Ising trimerized chain, with J₁, J₂, J₃, J₄ and h

Each cell of an infinite trimerized chain has spins a, b and c, each ±1. A prime marks a spin of the previous cell. The energy is the sum over cells of w = J₁(ab + bc) + J₂ac′ + J₃(ab′ + bc′) + J₄abc − h(a + b + c). Bound the least energy per cell, E₀, over all sequences, for (J₁, J₂, J₃, J₄, h) = (−1, −1, 2, −2, 1), (1, 2, 1, 2, 1) and (2, 4, 3, −1, 5).

A sequence is a walk v → v′ on 8 states, the last cell, and w(x) is the cost of appending x. For any function u, u(v′) − u(v) telescopes, so E₀ ≥ min [w + u(v′) − u(v)] over all steps. Any cycle's mean cost is an upper bound, and the best u reaches the minimum mean cycle.

For (−1, −1, 2, −2, 1), no step is cheaper than appending +++ to +−−, so E₀ ≥ −2 + 1 − 4 − 2 − 3 = −10. Let fₖ(v) = min [w + fₖ₋₁(v′)], with f₀ = 0, be the least cost of k steps from v.

v | w(+++) | w(++−) | w(+−+) | w(+−−) | w(−++) | w(−+−) | w(−−+) | w(−−−) | f₁ | f₂ | f₃ | f₄
+++ | −4 | 4 | 2 | −2 | 2 | 2 | −4 | 0 | −4 | −12 | −20 | −24
++− | −6 | 2 | 8 | 4 | −4 | −4 | −2 | 2 | −6 | −10 | −18 | −26
+−+ | −8 | 0 | −2 | −6 | 6 | 6 | 0 | 4 | −8 | −16 | −20 | −28
+−− | −10 | −2 | 4 | 0 | 0 | 0 | 2 | 6 | −10 | −14 | −22 | −30
−++ | −4 | 4 | 2 | −2 | 2 | 2 | −4 | 0 | −4 | −12 | −20 | −24
−+− | −6 | 2 | 8 | 4 | −4 | −4 | −2 | 2 | −6 | −10 | −18 | −26
−−+ | −8 | 0 | −2 | −6 | 6 | 6 | 0 | 4 | −8 | −16 | −20 | −28
−−− | −10 | −2 | 4 | 0 | 0 | 0 | 2 | 6 | −10 | −14 | −22 | −30

Cutting the walk into free pieces of k steps gives E₀ ≥ min fₖ/k = −10, −8, −22/3, −15/2. Karp's algorithm finds the cycle (+++ −−+ +−−), which gives E₀ ≤ −20/3, leaving gaps of 24%, 9.8%, 4.9%, 6.1%. Gaps are relative to the full range of the energy per cell, from the minimum to the maximum mean cycle, 41/3. Take u = min [fₖ + (20/3)k] over k = 0 to 4. Then no excess Δ = w + u(v′) − u(v) + 20/3 is negative:

v | u | Δ(+++) | Δ(++−) | Δ(+−+) | Δ(+−−) | Δ(−++) | Δ(−+−) | Δ(−−+) | Δ(−−−)
+++ | 0 | 8/3 | 32/3 | 6 | 4/3 | 26/3 | 26/3 | 0 | 10/3
++− | 0 | 2/3 | 26/3 | 12 | 22/3 | 8/3 | 8/3 | 2 | 16/3
+−+ | −8/3 | 4/3 | 28/3 | 14/3 | 0 | 46/3 | 46/3 | 20/3 | 10
+−− | −10/3 | 0 | 8 | 34/3 | 20/3 | 10 | 10 | 28/3 | 38/3
−++ | 0 | 8/3 | 32/3 | 6 | 4/3 | 26/3 | 26/3 | 0 | 10/3
−+− | 0 | 2/3 | 26/3 | 12 | 22/3 | 8/3 | 8/3 | 2 | 16/3
−−+ | −8/3 | 4/3 | 28/3 | 14/3 | 0 | 46/3 | 46/3 | 20/3 | 10
−−− | −10/3 | 0 | 8 | 34/3 | 20/3 | 10 | 10 | 28/3 | 38/3

Δ vanishes along +−− → +++ → −−+ → +−−, which repeats (+++ −−+ +−−), so E₀ = (2J₁ − J₂ − 6J₃ + 3J₄ − h)/3 = −20/3. No other cycle ties. A cheapest fault, …(+++ −−+ +−−) +++ +−− (+++ −−+ +−−)…, pays 4/3 on +++ → +−−. Now vary h ≥ 0 alone. As E₀ is concave, certificates at the crossings and limits (not shown) prove the whole table.

a ground state | E₀ | range
(+++ −−+ +−−) | (−19 − h)/3 | 0 ≤ h ≤ 2
(+++) | −1 − 3h | h ≥ 2

For (1, 2, 1, 2, 1), no step is cheaper than appending ++− to +−−, so E₀ ≥ −2 − 2 − 2 − 1 = −7.

v | w(+++) | w(++−) | w(+−+) | w(+−−) | w(−++) | w(−+−) | w(−−+) | w(−−−) | f₁ | f₂ | f₃ | f₄
+++ | 5 | 1 | −3 | 5 | −5 | −1 | −1 | −1 | −5 | −10 | −15 | −20
++− | −1 | −5 | −5 | 3 | −3 | 1 | 5 | 5 | −5 | −10 | −15 | −20
+−+ | 3 | −1 | −5 | 3 | −3 | 1 | 1 | 1 | −5 | −10 | −15 | −20
+−− | −3 | −7 | −7 | 1 | −1 | 3 | 7 | 7 | −7 | −12 | −17 | −22
−++ | 5 | 1 | −3 | 5 | −5 | −1 | −1 | −1 | −5 | −10 | −15 | −20
−+− | −1 | −5 | −5 | 3 | −3 | 1 | 5 | 5 | −5 | −10 | −15 | −20
−−+ | 3 | −1 | −5 | 3 | −3 | 1 | 1 | 1 | −5 | −10 | −15 | −20
−−− | −3 | −7 | −7 | 1 | −1 | 3 | 7 | 7 | −7 | −12 | −17 | −22

So E₀ ≥ min fₖ/k = −7, −6, −17/3, −11/2. Karp's algorithm finds the cycle (++−), which gives E₀ ≤ −5, leaving gaps of 17%, 8.3%, 5.6%, 4.2%. Gaps are relative to the full range, 12. Take u = min [fₖ + 5k] over k = 0 to 4. Then no excess Δ = w + u(v′) − u(v) + 5 is negative:

v | u | Δ(+++) | Δ(++−) | Δ(+−+) | Δ(+−−) | Δ(−++) | Δ(−+−) | Δ(−−+) | Δ(−−−)
+++ | 0 | 10 | 6 | 2 | 8 | 0 | 4 | 4 | 2
++− | 0 | 4 | 0 | 0 | 6 | 2 | 6 | 10 | 8
+−+ | 0 | 8 | 4 | 0 | 6 | 2 | 6 | 6 | 4
+−− | −2 | 4 | 0 | 0 | 6 | 6 | 10 | 14 | 12
−++ | 0 | 10 | 6 | 2 | 8 | 0 | 4 | 4 | 2
−+− | 0 | 4 | 0 | 0 | 6 | 2 | 6 | 10 | 8
−−+ | 0 | 8 | 4 | 0 | 6 | 2 | 6 | 6 | 4
−−− | −2 | 4 | 0 | 0 | 6 | 6 | 10 | 14 | 12

Δ vanishes along ++− → ++−, which repeats (++−), so E₀ = −J₂ − J₄ − h = −5. The only other such cycles, (+−+) and (−++), share no state with it or each other, so there is no residual entropy. Now vary J₃ alone.

a ground state | E₀ | range
(++− +−+ −++) | (6J₃ − 13)/3 | J₃ ≤ −1/3
(++−) | −5 | −1/3 ≤ J₃ ≤ 1
(+−+) | −3 − 2J₃ | J₃ ≥ 1

For (2, 4, 3, −1, 5), no step is cheaper than appending +++ to +−−, so E₀ ≥ 4 − 4 − 6 − 1 − 15 = −22.

v | w(+++) | w(++−) | w(+−+) | w(+−−) | w(−++) | w(−+−) | w(−−+) | w(−−−) | f₁ | f₂ | f₃ | f₄
+++ | −2 | 6 | −4 | 8 | −8 | −4 | −6 | 10 | −8 | −20 | −28 | −40
++− | −16 | −8 | −6 | 6 | −6 | −2 | 8 | 24 | −16 | −24 | −36 | −44
+−+ | −8 | 0 | −10 | 2 | −2 | 2 | 0 | 16 | −10 | −20 | −30 | −40
+−− | −22 | −14 | −12 | 0 | 0 | 4 | 14 | 30 | −22 | −30 | −42 | −50
−++ | −2 | 6 | −4 | 8 | −8 | −4 | −6 | 10 | −8 | −20 | −28 | −40
−+− | −16 | −8 | −6 | 6 | −6 | −2 | 8 | 24 | −16 | −24 | −36 | −44
−−+ | −8 | 0 | −10 | 2 | −2 | 2 | 0 | 16 | −10 | −20 | −30 | −40
−−− | −22 | −14 | −12 | 0 | 0 | 4 | 14 | 30 | −22 | −30 | −42 | −50

So E₀ ≥ min fₖ/k = −22, −15, −14, −25/2. Karp's algorithm finds the cycle (+−+), which gives E₀ ≤ −10, leaving gaps of 30%, 13%, 10%, 6.3%. Gaps are relative to the full range, 40. Take u = min [fₖ + 10k] over k = 0 to 4. Then no excess Δ = w + u(v′) − u(v) + 10 is negative:

v | u | Δ(+++) | Δ(++−) | Δ(+−+) | Δ(+−−) | Δ(−++) | Δ(−+−) | Δ(−−+) | Δ(−−−)
+++ | 0 | 8 | 10 | 6 | 6 | 2 | 0 | 4 | 8
++− | −6 | 0 | 2 | 10 | 10 | 10 | 8 | 24 | 28
+−+ | 0 | 2 | 4 | 0 | 0 | 8 | 6 | 10 | 14
+−− | −12 | 0 | 2 | 10 | 10 | 22 | 20 | 36 | 40
−++ | 0 | 8 | 10 | 6 | 6 | 2 | 0 | 4 | 8
−+− | −6 | 0 | 2 | 10 | 10 | 10 | 8 | 24 | 28
−−+ | 0 | 2 | 4 | 0 | 0 | 8 | 6 | 10 | 14
−−− | −12 | 0 | 2 | 10 | 10 | 22 | 20 | 36 | 40

Δ vanishes along +−+ → +−+, which repeats (+−+), so E₀ = J₂ − 2J₁ − 2J₃ − J₄ − h = −10. The only other such cycle, (+++ −+−), shares no state with it, so there is no residual entropy. Now vary h ≥ 0 alone.

a ground state | E₀ | range
(+++ −−+ +−−) | (−21 − h)/3 | 0 ≤ h ≤ 3
(+−+) | −5 − h | 3 ≤ h ≤ 9
(+++) | 13 − 3h | h ≥ 9